Error bounds on the dipole moment μ_z of SiF

SiF has a bond of 1.62 Å, with z pointing from Si to F. Ĥ is the Coulomb Hamiltonian of 11 electrons (12 more are frozen) in 8 orbitals: 5σ² 6σ² 2π⁴ 7σ² 3π¹ of Hartree–Fock (ROHF) in cc-pVTZ, and the 2 virtual combinations closest to the STO-3G space. Its rounded integrals define a finite-basis problem, not the continuum one. Energies are in mEh, with totals counted from E(ROHF) = −388.409 Eh. The spin-averaged Fock levels are 5σ −1588 (91% on F), 6σ −750 (79% on F), 2π −665/−657, 7σ −467 (88% on Si), 3π −95/141 and 8σ 404 (82% on Si). Percentages are uncertified weights of orbitals on atoms and, below, of vectors in excitations i → a of the ROHF determinant (only the largest are listed).

ψ is the lowest of 252 ²B₁ states (in C₂v), and A is the dipole moment μ_z, Σqz over all charges q, about the centre of nuclear charge (in D). Operators are projected on these states. Atomic orbitals are the valence STO-3G functions, projected on the active orbitals and Löwdin-orthogonalized. Enclose ⟨A⟩ in ψ from the means E, a and standard deviations σ, Δ of Ĥ, A in trial states φ: configuration interaction truncated by excitation rank. A sharp floor under the second level may be used. Bounds are rounded outwards. Widths are taken from the printed bounds; other table entries, intermediate steps and diagnostics use unrounded values.

As an exception, ratios quoted in the text come from the printed numbers. Bounds on sin θ are rounded up, and the worst-case cos θ down.

The one-electron matrix of A has the rounded eigenvalues −6.22, −4.58, −4.56, −3.26, 0.62, 2.95, 3.71, 6.2, and the frozen electrons add 20.97. Filling the unrounded ones from either end with 6 up spins and 5 down spins gives A₋ = −12.1 ≤ A ≤ A₊ = 36.9. Shell by shell, ROHF gives 20.966 (frozen electrons) − 2×4.308 (5σ) − 2×3.836 (6σ) − 4×4.420 (2π) + 2×4.162 (7σ) + 3.593 (3π) ≈ −1.08. The determinant's Δ² = 2×2.82² (7σ → 8σ) + 2×1.17² (2π → 3π) + 2×0.880² (6σ → 8σ) + 0.966² (2π → 3π) + … ≈ 4.61², and its σ² = 197² is 15% 7σ² → 3π², 15% 6σ 2π → 3π 8σ and 12% 6σ² → 8σ². The second ²B₁ level (89% 2π → 3π), rounded down, is β = 369. A verified Cholesky factorization of Ĥ − β plus a rank-one term proves that only ψ lies below it (this step needs the whole matrix, and is not timed below).

Write ψ = φ cos θ + χ sin θ, with χ ⊥ φ. Any admixture of levels above β adds to the spread of φ's energy, so (Temple, Eckart) tan θ ≤ σ/(β − E), which for CIS is 196.1/(369 + 0.3): at worst, sin θ = 0.4690 and cos θ = 0.8831. If B ⪰ 0 has mean b in φ, Cauchy–Schwarz gives ⟨B⟩ ≥ ⟨ψ|B|φ⟩²/b ≥ (b cos θ − Δ sin θ)²/b for a positive bracket (Weinhold). Here a = −1.07 and Δ = 4.604. For B = A + 12.1 the bracket is 11.03×0.8831 − 4.604×0.4690 = 7.58, so ⟨A⟩ ≥ −12.1 + 7.58²/11.03 ≈ −6.9. For B = 36.9 − A the bracket is 37.97×0.8831 − 4.604×0.4690 = 31.37, so ⟨A⟩ ≤ 36.9 − 31.37²/37.97 ≈ 11.0.

The same steps for each trial state, with the milliseconds taken to find it, give:
φ | dimension | ms | E | σ | a | Δ | sin θ ≤ | lower | upper
ROHF | 1 | <0.1 | 0.0 | 197 | −1.08 | 4.61 | 0.471 | −7.0 | 11.1
CIS | 10 | 0.2 | −0.3 | 196 | −1.07 | 4.60 | 0.469 | −6.9 | 11.0
CISD | 57 | 0.2 | −27.9 | 55.2 | −0.95 | 4.45 | 0.138 | −2.4 | 1.0
CISDT | 152 | 0.8 | −28.8 | 23.7 | −0.95 | 4.42 | 0.0594 | −1.6 | −0.2
CISDTQ | 234 | 2 | −29.0 | 3.10 | −0.95 | 4.41 | 0.00779 | −1.02 | −0.87

The ROHF value, −1.083, is first excluded by CISDTQ, and that proves that correlation in this space raises ⟨A⟩ by 0.06 to 0.22 D. ⟨A⟩ is negative, as CISDT is the first to prove, so that the F end is the negative one. The width at CISDTQ is 112% of 0.134, the distance from ROHF's −1.083 to the uncertified true −0.949.

Diagonalization (uncertified) gives E₀ = −28.99 and ⟨A⟩ = −0.949, and locates the slack. For some of the trial states, the table compares the bound on sin θ that an exact E₀ would allow with the true value, and then shows what the error χ is made of and how much it changes ⟨A⟩:
φ | E − E₀ | Eckart's √((E − E₀)/(β − E₀)) | true sin θ | χ | unsigned cosine of χ and (A − a)φ | linear term, sin 2θ ⟨χ, Aφ⟩ | ⟨A⟩ − a
CIS | 29 | 0.27 | 0.17 | 92% doubles | 0.085 | 0.13 | 0.12
CISD | 1.1 | 0.053 | 0.023 | 72% triples | 0.041 | −0.0083 | −0.0037
CISDT | 0.21 | 0.024 | 0.0094 | 94% quadruples | 0.0067 | 0.00056 | 0.00096
CISDTQ | 0.0024 | 0.0025 | 0.00081 | 95% 5-fold excitations | 0.0061 | −4.3×10⁻⁵ | −3.4×10⁻⁵

At CISD, the bound on sin θ is 6.0 times the truth: it allows for an error only 398 above E₀, while the root-mean-square excitation is 2440. For CISD, (A − a)φ is 94% singles and χ mainly triples, and taking the two as parallel overstates the linear term 24-fold.

With CISDTQ's sin θ ≤ 0.00779, other observables are bounded too:
observable | range | ROHF | a | Δ | lower | upper
number of promoted electrons, the total occupation of the orbitals that ROHF leaves empty | [0, 4] | 0 | 0.053 | 0.317 | 0.047 | 0.058
local spin of Si, S² of the electrons in its valence atomic orbitals | [0, 3.75] | 1.016 | 1.067 | 0.752 | 1.054 | 1.079

Varying Si–F, with new orbitals, CISDTQ gives:
Si–F | β − E | σ | sin θ ≤ | range | a | Δ | lower | upper
1.40 Å | 489 | 2.67 | 0.00546 | [−10.4, 33.8] | 0.349 | 4.05 | 0.304 | 0.395
1.62 Å | 398 | 3.10 | 0.00779 | [−12.1, 36.9] | −0.95 | 4.41 | −1.02 | −0.87
1.90 Å | 307 | 3.69 | 0.0120 | [−14.1, 41.3] | −2.73 | 4.89 | −2.85 | −2.60
2.20 Å | 239 | 3.86 | 0.0162 | [−16, 46.4] | −4.63 | 5.38 | −4.81 | −4.44
2.60 Å | 181 | 3.05 | 0.0169 | [−18, 53.8] | −7.11 | 5.92 | −7.32 | −6.89

So ⟨A⟩ falls at each step from 1.40 Å to 2.60 Å, and it has opposite signs at 1.40 Å and 1.62 Å.